Exactly solvable pieces for the mixed-spin (1/2, 3/2) Heisenberg model on the honeycomb lattice with centred hexagons, J = (1, 1/3)

Spins 1/2 (A sites) and 3/2 (B sites) sit on the infinite honeycomb lattice with centred hexagons. Its 2D cell has three sites (A1, A2, B), and A2(0,1) is A2 shifted by (0,1) cells. Each cell's nine bonds form two symmetry classes:
class 1, J₁ = 1: A1–A2, A1–A2(0,1), A1–A2(−1,1) (making a connected net)
class 2, J₂ = 1/3: A1–B, A1–B(−1,0), A1–B(−1,1), A2–B, A2–B(−1,0), A2–B(0,−1) (spokes, making a connected net)
H = Σ J Sᵢ·Sⱼ counts each bond once, with ħ = 1. Bound the ground-state energy per site, e.

Decimal bounds are rounded outwards (lower ones down, upper ones up). Gaps and percentages come from the printed numbers.

Let cₖ be the mean of ⟨S·S⟩ over class k. The classes have 1 and 2 bonds per site, so e = c₁ + (2/3)c₂. An operator inequality on a small piece, averaged over its symmetry copies, constrains c₁ and c₂ in any state. Minimizing e under such constraints gives a lower bound. A piece's sites are numbered as listed, and a sum of spins shares its letter with its quantum number.

Single bonds allow −3/4 ≤ c₁ ≤ 1/4 for spins 1/2 and 1/2 and −5/4 ≤ c₂ ≤ 3/4 for spins 1/2 and 3/2, so e ≥ −19/12, with the optimum c = (−3/4, −5/4).

Stars.
(a) On the four-arm star {A1, A2, A2(0,1), A2(−1,1), B}, K = S₂+S₃+S₄+S₅ and T = S₁+K give S₁·K = (1/2)T(T+1) − (1/2)K(K+1) − 3/8, with minimum −2 at (K, T) = (3, 5/2) (next −3/2 at (2, 3/2), then −1 at (1, 1/2)). Its bonds 1–2, 1–3, 1–4 (class 1) and 1–5 (class 2) give 3c₁ + c₂ ≥ −2, which the last optimum's −7/2 violates.
(b) On the six-arm star {A1, A2, A2(0,1), A2(−1,1), B, B(−1,0), B(−1,1)}, K = S₂+…+S₇ and T = S₁+K give S₁·K = (1/2)T(T+1) − (1/2)K(K+1) − 3/8, with minimum −7/2 at (K, T) = (6, 11/2) (next −3 at (5, 9/2), then −5/2 at (4, 7/2)). Its bonds 1–2, 1–3, 1–4 (class 1) and 1–5, 1–6, 1–7 (class 2) give 3c₁ + 3c₂ ≥ −7/2, which the last optimum's −6 violates.
By (a) and (b), e = (1/6)(3c₁ + c₂) + (1/6)(3c₁ + 3c₂) ≥ −1/3 − 7/12 = −11/12, now at c = (−5/12, −3/4).

Simplices.
(c) On the triangle {A1, A2, B}, T = S₁+S₂+S₃ gives S₁·S₂ + S₁·S₃ + S₂·S₃ = (1/2)T(T+1) − 21/8, with minimum −9/4 at T = 1/2 (next −3/4 at 3/2, then 7/4 at 5/2). Its bonds 1–2 (class 1) and 1–3, 2–3 (class 2) give c₁ + 2c₂ ≥ −9/4, which the last optimum's −23/12 satisfies.
They gain nothing, as c = (−5/12, −3/4) still satisfies the one inequality kept for these pieces.

Complete multipartite pieces gain nothing, as c = (−5/12, −3/4) still satisfies both inequalities kept for these pieces: 4c₂ ≥ −4, from equal weights on the square {A1, A2, B, B(−1,0)} (opposite corners first); and 2c₁ + 2c₂ ≥ −3, from equal weights on the square {A2, A2(0,1), A1, B} (opposite corners first).

Pieces with weighted inner bonds.
(d) On the braced square {B, B(−1,0), A1, A2}, K = S₁+S₂, L = S₃+S₄ and T = K+L give K·L + 4S₃·S₄ = (1/2)T(T+1) + (3/2)L(L+1) − (1/2)K(K+1) − 3, with minimum −3 at (K, L, T) = (0, 0, 0), (1, 0, 1), (2, 0, 2), (3, 0, 3) and (3, 1, 2) (next −2 at (2, 1, 1)). Its bonds 3–4 (class 1) and 1–3, 1–4, 2–3, 2–4 (class 2), counted with their weights, give 4c₁ + 4c₂ ≥ −3, which the last optimum's −14/3 violates.
(e) On the 5-site piece {A1, A2(−1,1), B, A2, A2(0,1)}, K = S₄+S₅, L = S₃+K, M = S₂+L and T = S₁+M give 5S₁·M + S₃·K = (5/2)T(T+1) − (5/2)M(M+1) + (1/2)L(L+1) − (1/2)K(K+1) − 15/4, with minimum −17/2 at (K, L, M, T) = (1, 3/2, 2, 3/2) and (1, 5/2, 3, 5/2) (next −15/2 at (0, 3/2, 2, 3/2) and (1, 1/2, 1, 1/2)). Its bonds 1–2, 1–4, 1–5 (class 1) and 1–3, 3–4, 3–5 (class 2), counted with their weights, give 15c₁ + 7c₂ ≥ −17/2, which the last optimum's −23/2 violates.
By (d) and (e), e = (3/32)(4c₁ + 4c₂) + (1/24)(15c₁ + 7c₂) ≥ −9/32 − 17/48 = −61/96, now at c = (−13/32, −11/32).

Trial states give upper bounds.
Point the spins in a plane, with A1 at 0°, A2 at 120°, B at 240° in every cell. Then c₁ = (1/4)cos 120° and c₂ = (3/4)cos 120°, so e ≤ −3/8 = −0.375.
Put B down and A1 and A2 up in every cell. Then 0 of 3 and 6 of 6 bonds are antiparallel, so c = (1/4, −3/4) and e ≤ −1/4 = −0.25.
On each antiparallel bond, with i up and j down, now apply exp(−2iθ SˣᵢSʸⱼ), and write s = sin θ, u = cos θ. These gates commute, and a partner of spin S shortens a site's mean spin by u^(2S). Summing 2S over a site's partners gives m = 9 (A1, A2) and 6 (B). With g = uᵐ⁻¹, a gated bond's ⟨S·S⟩ is multiplied by gᵢgⱼ + s(gᵢ + gⱼ), and any other's by u^(2S) for each partner that its ends don't share:
  c₁ = (1/4)u⁶
  c₂ = −(3/4)u¹³ − (3/4)su⁵ − (3/4)su⁸
At s = 0.18, c ≈ (0.2265, −0.8481) and e ≤ −0.3389.
Or isolate the braced square {B, A1, A2, A2(0,1)} and the bond {A1(0,1), B(0,1)}, repeated by (1,0) and (1,−2). Rotation-averaged ground states make all other bonds vanish. On {B, A1, A2, A2(0,1)}, K = S₃+S₄, L = S₂+K and T = S₁+L give (1/3)S₁·L + S₂·K = (1/6)T(T+1) + (1/3)L(L+1) − (1/2)K(K+1) − 1, with minimum −17/12 at (K, L, T) = (1, 1/2, 1). So e ≤ (−17/12 − 5/12)/6 = −11/36 < −0.3055.

Each row keeps the pieces above it, except in the last column. Gaps run from the exact fractions above to the −3/8 of the coplanar state, relative to its magnitude.
pieces added | inequalities kept for these pieces (the strongest for each left side) | e ≥ | gap | e ≥ from these and single bonds
single bonds | 4 | −1.5834 | 322% | −1.5834
stars | 7 | −0.9167 | 144% | −0.9167
simplices | 1 | −0.9167 | 144% | −1.2500
complete multipartite pieces | 2 | −0.9167 | 144% | −1.2500
pieces with weighted inner bonds | 30 | −0.6355 | 69% | −0.6355
The last column also rests on:
  for simplices, e = (2/3)c₁ + (1/3)(c₁ + 2c₂) ≥ −1/2 − 3/4 = −5/4
  for complete multipartite pieces, e = (1/3)c₁ + (1/3)(2c₁ + 2c₂) ≥ −1/4 − 1 = −5/4
Of the inequalities kept in all rows together, 33 aren't printed above, as no bound in the table needs them.

So −0.6355 ≤ e ≤ −0.3750. The coplanar state, with c = (−1/8, −3/8), leaves slack 1 in (d) and 4 in (e). Multiplied by 3/32 and 1/24, that is 36% and 64% of the gap of 25/96. With e ≤ −3/8, single bonds and the lettered inequalities force −1.000 ≤ c₂ ≤ 0.563.